A moment bootstrap for the Hubbard model on the simple cubic lattice at n = 1/3

Spin-½ electrons move on an infinite three-dimensional lattice. The bond vectors, in the lattice basis, are (1,0,0), (0,1,0), (0,0,1). Each site has six bonds.

  H = −Σ_bonds t T_ij + Σ_sites U d_i,

with T_ij = Σ_σ (c†_iσ c_jσ + h.c.), n_i = n_i↑ + n_i↓ and d_i = n_i↑ n_i↓. Here t = 1 and U = 6. There are n = 1/3 electrons per site, and e is the ground-state energy per site. Which families of operators raise the lower bound on e most?

Bounds on e are rounded outwards (lower ones down, upper ones up), and a tiny safety margin can shift even round values. Gaps and percentages come from the rounded bounds.

For any operators O_a, the matrix ⟨O_a† O_b⟩ is positive semidefinite. The expectation values (moments) of a ground state averaged over the symmetries of H obey this. So the least energy of all symmetric moments that do, and that have the given density, is a lower bound, which a sum of squares certifies. Sites are named by position, so 100 is the site at (1,0,0). The equation of motion
  [c↑(111), H] = −[c↑(011) + c↑(101) + c↑(110) + c↑(112) + c↑(121) + c↑(211)] + 6 n↓(111) c↑(111)
suggests which O to try.

Positive density matrices on single bonds, kept throughout, give e ≥ −2.0001. At that optimum the amplitudes g = ⟨c†_i↑ c_j↑⟩ around a site have Σg² = 6 × 0.167² ≈ 0.167, above Pauli's limit ⟨n↑⟩(1 − ⟨n↑⟩) = 0.167 × 0.833 ≈ 0.139. Operators are taken from windows: those of radius 0 to 2, counted in bonds, around the sites 000 001 hold 2, 12 and 38 sites. Taking as O every c_i and c†_i in the largest window gives −1.3562. That optimum has Σg² = 6 × 0.113² ≈ 0.077. The site is empty, spin up, spin down or doubly occupied with probabilities 0.667, 0.1665, 0.1665 and 0, for which Cauchy–Schwarz allows 0.1665(√0.667 + √0)² ≈ 0.111. Adding b_iσ = (2n_i,−σ − 1)c_iσ gives −1.2912. With windows of radius 0, 1 and 2 this bound is −2.0001, −1.4060 and −1.2912.

Upper bounds come from trial states. Uncorrelated sites, filled at random so as to minimize just the on-site terms, have energy 0. A Hartree–Fock state with no appreciable local spins and about equal densities on all sites gives e ≤ −1.0570. Separate rods holding 2/3 of the bonds, in matrix-product states of bond dimension 50, give e ≤ −0.8771. A gap is the distance from a lower bound to −1.0570, relative to the energy 1.0570 gained over the uncorrelated sites.

Each round now tries every remaining family and keeps the best. One-site operators fill the window of radius 2, and the others that of radius 1, which has 15 bonds. Here a pair i, j is a bond; a triple i, j, k is any three connected sites; l is two bonds from i; ñ_i = n_i − 1; S is the spin. Adjoints and all spin components are included. The 4-site ρ is the density matrix of the sites 000 001 010 011. A ground state also has ⟨[H, O]⟩ = 0, which is tried for number-conserving O of low degree whose equation needs no new moments. Each entry is the rise of the rounded lower bound, in percent of the distance 0.2342 from −1.2912 to the upper bound, and 0 stands for anything under 0.05.
family | new moments at first | round 1 | round 2 | round 3 | round 4 | round 5
{n_i, n_i², S_i, c†_i c_j} | 125 | 0 | 0 | 0 | 0 | 0
{c_i c_i, c_i c_j} | 44 | 0 | 0 | 0 | 0 | 0
ñ_i c_j | 75 | 7.9 | 0.4 | 0.4 | kept | kept
S_i c_j | 93 | 12.5 | kept | kept | kept | kept
c†_i c_j c_j | 75 | 0.3 | 0.3 | 0.3 | 0.9 | kept
S_i S_j | 24 | 0 | 0 | 0 | 0 | 0
ñ_i ñ_j | 11 | 0 | 0 | 0 | 0 | 0
c_i c_j c_k | 238 | 0 | 0 | 0 | 0 | 0
c_i c_l | 57 | 0 | 0 | 0 | 0 | 0
S_i c_l | 248 | 1.7 | 0.4 | kept | kept | kept
4-site ρ | 162 | 0.1 | 0.3 | 0.2 | 0 | 0
⟨[H, O]⟩ = 0 | 0 | no equations | no equations | no equations | no equations | 0.3
Once ñ_i c_j is in, the gain from c†_i c_j c_j grows from 0.3% to 0.9%. Most of what ñ_i c_j offered in round 1 is also supplied by S_i c_j. Most of what S_i c_l offered in round 1 is also supplied by S_i c_j.

In the ladder each row adds to those above it. The last columns are some uncertified means at one optimum. Sums and limits use their unrounded values.
added | moments | largest matrix | seconds for this solve alone | lower bound | gap | d_i | T_ij | S_i·S_j | Σg² | its Cauchy–Schwarz limit
bonds only | 10 | 4 | <0.1 | −2.0001 | 89% | 0.000 | 0.667 | 0.000 | 0.167 | 0.111
c_i | 24 | 38 | <0.1 | −1.3562 | 28% | 0.000 | 0.452 | −0.018 | 0.077 | 0.111
b_i | 52 | 76 | 0.2 | −1.2912 | 22% | 0.003 | 0.435 | −0.087 | 0.071 | 0.124
S_i c_j | 145 | 106 | 0.5 | −1.2619 | 19% | 0.008 | 0.437 | −0.011 | 0.072 | 0.132
S_i c_l | 454 | 166 | 3 | −1.2609 | 19% | 0.009 | 0.438 | −0.018 | 0.072 | 0.132
ñ_i c_j | 601 | 196 | 6 | −1.2600 | 19% | 0.009 | 0.438 | −0.019 | 0.072 | 0.132
c†_i c_j c_j | 768 | 226 | 7 | −1.2580 | 19% | 0.009 | 0.437 | −0.019 | 0.072 | 0.133
⟨[H, O]⟩ = 0 | 768 | 226 | 9 | −1.2572 | 19% | 0.010 | 0.439 | −0.018 | 0.072 | 0.133
all the others at once | 1331 | 226 | 16 | −1.2571 | 19% | 0.010 | 0.439 | −0.018 | 0.072 | 0.133

From the bound −1.2572 after round 5, leaving out c_i costs 0.1908; b_i costs 0.0330; S_i c_j costs 0.0125; ñ_i c_j costs 0.0029; c†_i c_j c_j costs 0.0028; S_i c_l costs 0.0015; ⟨[H, O]⟩ = 0 costs 0.0008.

The gap 0.2001 of the best bound splits among the terms of H by the difference of their uncertified means:
term | coefficient per site | mean in the bound | in the best trial state | part of the gap
d_i | 6 | 0.0100 | 0.0277 | 0.106
T_ij | −3 | 0.4391 | 0.4078 | 0.094

Result: −1.2571 ≤ e ≤ −1.0570, a gap of 19%.